Weighted clusters for a compass-type model on the bond-decorated kagome lattice, K = (1, 1)

Spins 1/2 with Pauli matrices σ = (X, Y, Z) sit on the infinite kagome lattice with an extra site on every bond. Its 2D cell has nine sites (A1 to A3, B1 to B6), and B5(−1,1) is B5 shifted by (−1,1) cells. Each cell's twelve bonds form two symmetry classes:
class 1, K₁ = 1: x-bonds A1–B2, A2–B4, A3–B6; y-bonds A1–B1, A2–B3, A3–B5 (making three-site paths)
class 2, K₂ = 1: z-bonds A1–B5(−1,1), A1–B6, A2–B1(0,−1), A2–B2, A3–B3(1,0), A3–B4 (making three-site paths)
H = Σ K σᵞᵢσᵞⱼ counts each bond once. Here γ is the bond's own axis. Bound the ground-state energy per site, e.

Bounds are rounded outwards (lower ones down, upper ones up). Gaps and percentages come from the printed numbers.

Let k₁, k₂ be the means of ⟨σᵞσᵞ⟩ over each class. Then e = (2/3)k₁ + (2/3)k₂. A symmetry that permutes the bonds' axes permutes X, Y and Z with them, by a rotation that includes time reversal if the permutation is odd. A site's half of its bonds splits by axis into anticommuting sums, with norms (0.5, 0.5, 1) at A1 and (0.5, 0.5) at B1. Their squares add, so e ≥ −(1/3)√(0.5² + 0.5² + 1²) − (2/3)√(0.5² + 0.5²) ≥ −0.8797.

Any state bounds e from above. These repeat a unit along the given cell vectors, perhaps with commuting or disjoint gates on top, so that interval arithmetic can evaluate them on the infinite lattice.
optimized unit | repeated by | e ≤
nine unentangled spins | (1,0) (0,1) | −0.6666
nine spins with 12 commuting gates exp(−iθSᶻSᶻ), one a bond, in local axes | (1,0) (0,1) | −0.7747
one 16-site and one 11-site cluster | (1,1) (1,−2) | −0.7521
one 16-site and one 11-site cluster joined by six 4-site gates | (1,1) (1,−2) | −0.7768

For Anderson's cluster bound, spread one cell's total couplings, 6 for k₁ and 6 for k₂, over the matching terms in a cluster, to make an operator W. Averaged over its symmetry copies, ⟨W⟩ = 9e in the ground state, so e ≥ λ/9 for its lowest eigenvalue λ. The weights can be tuned, and other terms added with weights that cancel over equivalent places, since neither changes that average. These are six of 47 clusters tried with tuned weights, each the best trade-off of bound and simplicity in its size range, except IV, picked as a weaker contrast:
I, A1 with its four neighbours: A1, B1, B2, B6, B5(−1,1)
II, A1 with its four neighbours and two further sites: A1, B1, B2, B6, B5(−1,1), A3, A3(−1,1)
III, B1 with its two neighbours and six further sites: B1, A1, A2(0,1), B3(0,1), B5(−1,1), B6, B4(0,1), B2, A3(−1,1)
IV, a hexagon with three of its six neighbours: A1, B2, A2, B4, A3, B6, B1, B3, B5
V, B1 with its two neighbours and eight further sites: B1, A1, A2(0,1), B3(0,1), B5(−1,1), B6, B4(0,1), B2, B2(0,1), A3(−1,1), A1(0,1)
VI, a hexagon with its six neighbours: A1, B2, A2, B4, A3, B6, B1(0,−1), B3(1,0), B5(−1,1), B1, B3, B5

The table has certified lower bounds on e, with the number of free weights in brackets. The gap is from a row's best bound to the best trial state's energy, relative to that energy's magnitude, 0.7768.
cluster | sites | bonds by class | equal weights | tuned weights | added pair terms | added four-site terms | gap | seconds
I | 5 | 2+2 | −0.8165 | none free | none free | none free | 5.1% | <0.1
II | 7 | 4+2 | −0.8358 | −0.7970 (1) | −0.7970 (3) | none free | 2.6% | 0.1
III | 9 | 5+4 | −0.8111 | −0.7894 (7) | −0.7894 (62) | not run | 1.6% | 1
IV | 9 | 6+3 | −0.7959 | −0.7926 (1) | −0.7926 (4) | not run | 2.0% | 0.2
V | 11 | 6+5 | −0.8158 | −0.7853 (9) | −0.7833 (99) | not run | 0.84% | 22
VI | 12 | 6+6 | −0.7993 | −0.7853 (2) | −0.7853 (14) | not run | 1.1% | 5
On V, tuned weights close 78% of the gap from −0.8158 and added pair terms 5.1%. The 11 sites of V beat the 12 of VI by 0.002.

Number the sites of V from 1 to 11. Each row's terms share its weight evenly.
for | terms | equal weight | mean in a ground state of that W | tuned weight
k₁ | 1–2 | 1 | −0.296 | 1.2
k₁ | 2–8 | 1 | −0.393 | 0.5
k₁ | 3–4 | 1 | −0.312 | 1.8
k₁ | 3–7 | 1 | −0.482 | 1.8
k₁ | 5–10 | 1 | −0.439 | 0.2
k₁ | 9–11 | 1 | −0.741 | 0.5
k₂ | 1–3 | 1.2 | −0.765 | 2.7
k₂ | 2–5 | 1.2 | −0.796 | 0.9
k₂ | 2–6 | 1.2 | −0.864 | 0.3
k₂ | 3–9 | 1.2 | −0.619 | 2.1
k₂ | 4–10 | 1.2 | −0.855 | 0
Equal weights let k₁ be −0.741 on 9–11 but −0.296 on the equivalent 1–2. Tuning gives these two terms the weights 0.50 and 1.2, and both means become −0.364 in a mixture of the tuned W's lowest states. With these rounded weights, interval Cholesky factorization proves W ≥ −7.0684, so e ≥ −0.7854. The table's −0.7853 comes from a separate certificate, with the weights tuned to seven decimals.

The best lower bound is the table's entry for V with added pair terms, whose certificate isn't printed. So −0.7833 ≤ e ≤ −0.7768, which is 0.1102 to 0.1167 below the unentangled state's −0.6666. Diagonalizing 9 sites with periods (1,0) (0,1) gives an uncertified −0.7775.
uncertified mean | optimum of cluster V | best trial state | difference × coefficient in e
k₁ | −0.3565 | −0.3271 | 0.0196
k₂ | −0.8184 | −0.8382 | −0.0132
The last column adds up to 0.0064, which differs from cluster V's gap of 0.0065 owing to rounding.

Retuning cluster V, without added terms, at other values of K₂ gives these bounds, beside its uncertified means:
K₂ | e ≥ | k₁ | k₂
0.25 | −0.4933 | −0.67 | −0.26
0.5 | −0.5578 | −0.58 | −0.51
0.75 | −0.6587 | −0.47 | −0.69
1.25 | −0.9269 | −0.29 | −0.88
1.5 | −1.0771 | −0.24 | −0.92
2 | −1.3903 | −0.17 | −0.96
Used as a trial state at another K₂, the original ground state has energy e + ((2/3)k₂)(K₂ − 1), which can't be below that row's bound. Since e ≤ −0.7768, K₂ = 1.25 gives k₂ ≥ (−0.9269 + 0.7768)/(1/6) ≥ −0.901 and K₂ = 0.75 gives k₂ ≤ (−0.6587 + 0.7768)/(−1/6) ≤ −0.708.